A Delsarte–Yudin test of a cyclic code of length 24 and dimension 6 over GF(3) as a ground state of 1/(r² + 2) on S⁴⁷

N = 729 classical particles lie on the unit sphere in ℝ⁴⁸, and r is the chord between two. The energy E sums 1/(r² + 2) over all 265356 pairs, and E₀ is its minimum. The candidate is the sequences of length 24 over GF(3) that obey the linear recurrence with characteristic polynomial z⁶ + 2z⁵ + z + 1, with each symbol replaced by a vertex of an equilateral triangle centred at 0 and the whole vector normalized.

Bounds are rounded outwards (lower ones down, upper ones up). Unlike other decimals, differences from a bound (also as percentages) use its printed value.

Words that differ in w places have the inner product 1 − (1/16)w. The code is linear, and listing it gives each word's partners as 92 at w = 12, 320 at w = 15, 296 at w = 18, 16 at w = 21, 4 at w = 24.

With t = x·y = 1 − r²/2, a pair has f(t) = 1/(4 − 2t). The zonal polynomials of S⁴⁷ are P₁ = t, P₂ = (48t² − 1)/47, P₃ = (50t³ − 3t)/47, P₄ = (2600t⁴ − 300t² + 3)/2303, … Decimals are calculated from unrounded values, and then rounded.
t | partners n | f | P₂ | P₃ | P₄
−1/2 | 4 | 1/5 | 11/47 | −19/188 | 181/4606
−5/16 | 16 | 8/37 | 59/752 | −1205/96256 | −251/385024
−1/8 | 296 | 4/17 | −1/188 | 71/12032 | −11/24064
1/16 | 320 | 8/31 | −13/752 | −359/96256 | 0.00081103
1/4 | 92 | 2/7 | 2/47 | 1/1504 | −179/73696
So E/N = ½ Σ n f = 62368046/682465. The candidate's structure factors S_k = 1 + Σ n P_k are S₁ = 0, S₂ = 0, S₃ = 6075/6016, S₄ = 1.0475, so it's a 2-design. Any configuration's S_k are sums of squares, and for h = Σ c_k P_k,
2E/N = 729c₀ − h(1) + Σ n (f − h) + Σ_(k≥1) c_k S_k.
A bound needs h ≤ f and c₁, c₂, … ≥ 0.

In an ideal 3-design, the 728 partners would have Σt = −1, Σt² = 227/16, Σt³ = −1. Gauss quadrature puts them at the roots of 10880t² + 752t − 211, that is at −0.178, 0.1089, with weights 279.81, 448.19. Let h touch f nearby. The divided differences of f at −1/6, −1/6, 1/7, 1/7 are
order 0: 3/13, 3/13, 7/26, 7/26
order 1: 18/169, 21/169, 49/338
order 2: 126/2197, 147/2197
order 3: 882/28561
Newton's products expand as
t + 1/6 = 1/6 + P₁
(t + 1/6)² = 7/144 + (1/3) P₁ + (47/48) P₂
(t + 1/6)²(t − 1/7) = (253/6300) P₁ + (47/252) P₂ + (47/50) P₃
So h = 4417/17576 + 0.126866 P₁ + (14147/228488) P₂ + (20727/714025) P₃. The slack f − h = (882/28561)(t + 1/6)²(t − 1/7)²/(2 − t) is nonnegative on [−1, 1). Hence E₀/N ≥ (729c₀ − h(1))/2 = (729 × 4417/17576 − 26797/57122)/2, and
91.3674 ≤ E₀/N ≤ 91.3865.

These bounds differ by 0.0191, which is 20% of the 0.0948 saved over random positions. Of the slack, 6.0% comes from t = −1/2, 2.5% from t = −5/16, 1.4% from t = −1/8, 4.5% from t = 1/16, 8.5% from t = 1/4 and 77.1% from S₃.

Lower degrees give 90.93 (degree 1, contacts at −0.001) and 91.23 (degree 2, contacts at −1, 0.018).